The best order of 9 unequal line charges in a quartic well

9 classical particles move on the x axis: 8 of kind A (charge q = 1, trap energy 0.25x⁴) and 1 of kind B (charge q = 9, trap energy 2.25x⁴). A pair at distance r adds −qq′ ln r. Find the order in the ground state, and enclose its energy E₀.

Bounds, including the cost of other orders, are rounded outwards (lower ones down, upper ones up), and the closest rival's energy down and its slack up. Percentages come from the printed bounds.

In a fixed order each pair energy is convex in x′ − x, so it lies above its tangent at trial positions, a constant force qq′/r. The particles then decouple. With G the net force on one from the others, minimizing qx⁴/4 − Gx gives E ≥ E_trial − Σ [qx⁴/4 − Gx + ¾(G⁴/q)^(1/3)] for that whole order. Take AAAAAAAAB at −2.3, −2, −1.7, −1.4, −1.1, −0.8, −0.4, 0.1, 1.5. For each later particle, a row gives the distance, the pair energy and the force on that particle.
A₁ | 0.3, 1.204, 3.333 | 0.6, 0.511, 1.667 | 0.9, 0.105, 1.111 | 1.2, −0.182, 0.833 | 1.5, −0.405, 0.667 | 1.9, −0.642, 0.526 | 2.4, −0.875, 0.417 | 3.8, −12.015, 2.368
A₂ | 0.3, 1.204, 3.333 | 0.6, 0.511, 1.667 | 0.9, 0.105, 1.111 | 1.2, −0.182, 0.833 | 1.6, −0.47, 0.625 | 2.1, −0.742, 0.476 | 3.5, −11.275, 2.571
A₃ | 0.3, 1.204, 3.333 | 0.6, 0.511, 1.667 | 0.9, 0.105, 1.111 | 1.3, −0.262, 0.769 | 1.8, −0.588, 0.556 | 3.2, −10.468, 2.813
A₄ | 0.3, 1.204, 3.333 | 0.6, 0.511, 1.667 | 1, 0, 1 | 1.5, −0.405, 0.667 | 2.9, −9.582, 3.103
A₅ | 0.3, 1.204, 3.333 | 0.7, 0.357, 1.429 | 1.2, −0.182, 0.833 | 2.6, −8.6, 3.462
A₆ | 0.4, 0.916, 2.5 | 0.9, 0.105, 1.111 | 2.3, −7.496, 3.913
A₇ | 0.5, 0.693, 2 | 1.9, −5.777, 4.737
A₈ | 1.4, −3.028, 6.429
particle | G | qx³ | slack
A₁ | −10.922 | −12.167 | 0.050
A₂ | −7.283 | −8 | 0.022
A₃ | −5.249 | −4.913 | 0.0064
A₄ | −3.659 | −2.744 | 0.067
A₅ | −2.113 | −1.331 | 0.075
A₆ | 0.087 | −0.512 | 0.20
A₇ | 0.112 | −0.064 | 0.092
A₈ | −0.369 | 0.001 | 0.24
B₉ | 29.396 | 30.375 | 0.0079
The rows' pair energies sum to −12.299 − 10.849 − 9.498 − 8.272 − 7.221 − 6.475 − 5.084 − 3.028, and the trap adds 25.910. The minimum for AAAAAAAAB is therefore in [−37.58, −36.81].

trial for AAAAAAAAB | lower | upper | gap/(Σ_pairs qq′)
equal spacing 0.5 from −2.9, matched to the equilibrium | −86 | −17 | 69%
equilibrium rounded to 0.1 | −37.58 | −36.81 | 0.77%
equilibrium rounded to 0.01 | −36.926 | −36.897 | 0.029%
equilibrium rounded to 0.001 | −36.89912 | −36.89891 | 0.00021%
Here Σ_pairs qq′ = 100.

The closest rival, AAAAAAABA, taken at −2.25, −1.96, −1.69, −1.4, −1.09, −0.73, −0.29, 1.24, 2.23, has the unbalanced forces 0.148, −0.124, 0.119, −0.149, 0.007, −0.007, −0.008, −0.065, 0.03, so it can't go below its energy less its slack, −34.320 − 0.005 = −34.325. Certifying all 5 orders (up to reflection) at their equilibria, in interval arithmetic, took 0.01 s.
rank | order | spacings | E, at least
1 | AAAAAAAAB | 0.28, 0.27, 0.28, 0.30, 0.34, 0.39, 0.47, 1.43 | −36.89893
2 | AAAAAAABA | 0.28, 0.27, 0.28, 0.31, 0.36, 0.44, 1.53, 0.99 | −34.33
3 | AAAAAABAA | 0.29, 0.28, 0.30, 0.33, 0.40, 1.58, 1.01, 0.31 | −31.14
4 | AAAAABAAA | 0.29, 0.29, 0.31, 0.37, 1.53, 1.10, 0.30, 0.29 | −28.05
5 | AAAABAAAA | 0.29, 0.29, 0.33, 1.33, 1.33, 0.33, 0.29, 0.29 | −26.52
The first equilibrium's energy is at most −36.89892. So −36.89893 ≤ E₀ ≤ −36.89892, and the ground state is AAAAAAAAB. Any inequivalent order costs at least 2.5 more, about 2.5% of Σ_pairs qq′.